Free fermions in disguise: an open chain of seven spins with multi-spin terms

Each site has a spin ½ with Pauli matrices X, Y, Z, and a string is a product of these. Enclose the lowest eigenvalue E₀ of
  (a) H = −X₁ − Z₁X₂ − Z₁Z₂X₃ − Z₂Z₃X₄ − Z₂Z₃Z₄X₅ − Z₄Z₅X₆ − Z₅Z₆X₇
  (b) H = −X₁ − 2Z₁X₂ − Z₁Z₂X₃ − 3Z₂Z₃X₄ − 3Z₂Z₃Z₄X₅ − Z₄Z₅X₆ − 3Z₅Z₆X₇
  (c) H = −3X₁ − Z₁X₂ − 2Z₁Z₂X₃ − 2Z₂Z₃X₄ − 3Z₂Z₃Z₄X₅ − Z₄Z₅X₆ − Z₅Z₆X₇
  (d) H = −2X₁ − Z₁X₂ − 2Z₁Z₂X₃ − Z₂Z₃X₄ − 2Z₂Z₃Z₄X₅ − 2Z₄Z₅X₆ − Z₅Z₆X₇

Bounds, including intermediate ones, are rounded outwards (lower ones down, upper ones up). Percentages come from the rounded numbers as printed.

(a) A sum Σ aP of mutually anticommuting strings squares to Σ a², so it is at least −√(Σ a²). Splitting the terms into such groups,
  −Z₁X₂ − Z₁Z₂X₃ − Z₂Z₃X₄ − Z₂Z₃Z₄X₅ ≥ −√(1 + 1 + 1 + 1) = −2
  −Z₄Z₅X₆ − Z₅Z₆X₇ ≥ −√(1 + 1) = −√2
  −X₁ ≥ −1
and E₀ ≥ −3 − √2 ≥ −4.4143.

Among earlier terms, the j-th anticommutes with just those from number k on, where k = 1, 1, 2, 2, 4, 5 for j = 2 to 7. As k never falls, the anticommutation graph is a unit interval graph, with no claw and no chordless cycle beyond triangles. By the theorem of Fendley and of Elman, Chapman and Flammia, the levels are then all the sums Σ ±ε, where the 1/ε² are the roots of Q(u), the sum over commuting subsets of terms of Π(−u·coefficient²). Let Qⱼ be Q for the first j terms. A subset either omits the j-th term or omits its neighbours. From Q₀ = 1,
  Q₁ = Q₀ − uQ₀ = 1 − u
  Q₂ = Q₁ − uQ₀ = 1 − 2u
  Q₃ = Q₂ − uQ₀ = 1 − 3u
  Q₄ = Q₃ − uQ₁ = 1 − 4u + u²
  Q₅ = Q₄ − uQ₁ = 1 − 5u + 2u²
  Q₆ = Q₅ − uQ₃ = 1 − 6u + 5u²
  Q₇ = Q₆ − uQ₄ = 1 − 7u + 9u² − u³
So x = ε² is a root of x³ − 7x² + 9x − 1:
  0.35 < ε < 0.36, where it goes from about −0.00071 to 0.051
  1.23 < ε < 1.24, where it goes from about 0.057 to −0.076
  2.31 < ε < 2.32, where it goes from about −0.35 to 0.58

Hence E₀ ≥ −0.36 − 1.24 − 2.32 = −3.92 and E₀ ≤ −3.890, with a gap of at least 0.7 to the next distinct level. Numerically (uncertified) E₀ ≈ −3.8983, so the first bound was 13% too low.

(b) Grouping the terms,
  −2Z₁X₂ − Z₁Z₂X₃ − 3Z₂Z₃X₄ − 3Z₂Z₃Z₄X₅ ≥ −√(4 + 1 + 9 + 9) = −√23
  −Z₄Z₅X₆ − 3Z₅Z₆X₇ ≥ −√(1 + 9) = −√10
  −X₁ ≥ −1
and E₀ ≥ −1 − √10 − √23 ≥ −8.9582.

From Q₀ = 1,
  Q₁ = Q₀ − uQ₀ = 1 − u
  Q₂ = Q₁ − 4uQ₀ = 1 − 5u
  Q₃ = Q₂ − uQ₀ = 1 − 6u
  Q₄ = Q₃ − 9uQ₁ = 1 − 15u + 9u²
  Q₅ = Q₄ − 9uQ₁ = 1 − 24u + 18u²
  Q₆ = Q₅ − uQ₃ = 1 − 25u + 24u²
  Q₇ = Q₆ − 9uQ₄ = 1 − 34u + 159u² − 81u³
So x = ε² is a root of x³ − 34x² + 159x − 81:
  0.76 < ε < 0.77, where it goes from about −0.31 to 1.5
  2.21 < ε < 2.22, where it goes from about 1.0 to −3.5
  5.34 < ε < 5.35, where it goes from about −6.6 to 64

Hence E₀ ≥ −0.77 − 2.22 − 5.35 = −8.34 and E₀ ≤ −8.310, with a gap of at least 1.52 to the next distinct level. Numerically E₀ ≈ −8.3149, so the first bound was 7.7% too low.

(c) Grouping the terms,
  −3X₁ − Z₁X₂ − 2Z₁Z₂X₃ ≥ −√(9 + 1 + 4) = −√14
  −2Z₂Z₃X₄ − 3Z₂Z₃Z₄X₅ − Z₄Z₅X₆ ≥ −√(4 + 9 + 1) = −√14
  −Z₅Z₆X₇ ≥ −1
and E₀ ≥ −1 − 2√14 ≥ −8.4834.

From Q₀ = 1,
  Q₁ = Q₀ − 9uQ₀ = 1 − 9u
  Q₂ = Q₁ − uQ₀ = 1 − 10u
  Q₃ = Q₂ − 4uQ₀ = 1 − 14u
  Q₄ = Q₃ − 4uQ₁ = 1 − 18u + 36u²
  Q₅ = Q₄ − 9uQ₁ = 1 − 27u + 117u²
  Q₆ = Q₅ − uQ₃ = 1 − 28u + 131u²
  Q₇ = Q₆ − uQ₄ = 1 − 29u + 149u² − 36u³
So x = ε² is a root of x³ − 29x² + 149x − 36:
  0.5 < ε < 0.51, where it goes from about −0.55 to 0.81
  2.51 < ε < 2.52, where it goes from about 1.7 to −3.2
  4.73 < ε < 4.74, where it goes from about −20 to 14

Hence E₀ ≥ −0.51 − 2.52 − 4.74 = −7.77 and E₀ ≤ −7.740, with a gap of at least 1 to the next distinct level. Numerically E₀ ≈ −7.7534, so the first bound was 9.4% too low.

(d) Grouping the terms,
  −2X₁ − Z₁X₂ − 2Z₁Z₂X₃ ≥ −√(4 + 1 + 4) = −3
  −2Z₂Z₃Z₄X₅ − 2Z₄Z₅X₆ − Z₅Z₆X₇ ≥ −√(4 + 4 + 1) = −3
  −Z₂Z₃X₄ ≥ −1
and E₀ ≥ −7.

From Q₀ = 1,
  Q₁ = Q₀ − 4uQ₀ = 1 − 4u
  Q₂ = Q₁ − uQ₀ = 1 − 5u
  Q₃ = Q₂ − 4uQ₀ = 1 − 9u
  Q₄ = Q₃ − uQ₁ = 1 − 10u + 4u²
  Q₅ = Q₄ − 4uQ₁ = 1 − 14u + 20u²
  Q₆ = Q₅ − 4uQ₃ = 1 − 18u + 56u²
  Q₇ = Q₆ − uQ₄ = 1 − 19u + 66u² − 4u³
So x = ε² is a root of x³ − 19x² + 66x − 4:
  0.24 < ε < 0.25, where it goes from about −0.26 to 0.051
  2.11 < ε < 2.12, where it goes from about 1.5 to −0.38
  3.8 < ε < 3.81, where it goes from about −1.8 to 9.2

Hence E₀ ≥ −0.25 − 2.12 − 3.81 = −6.18 and E₀ ≤ −6.150, with a gap of at least 0.48 to the next distinct level. Numerically E₀ ≈ −6.1680, so the first bound was 13% too low.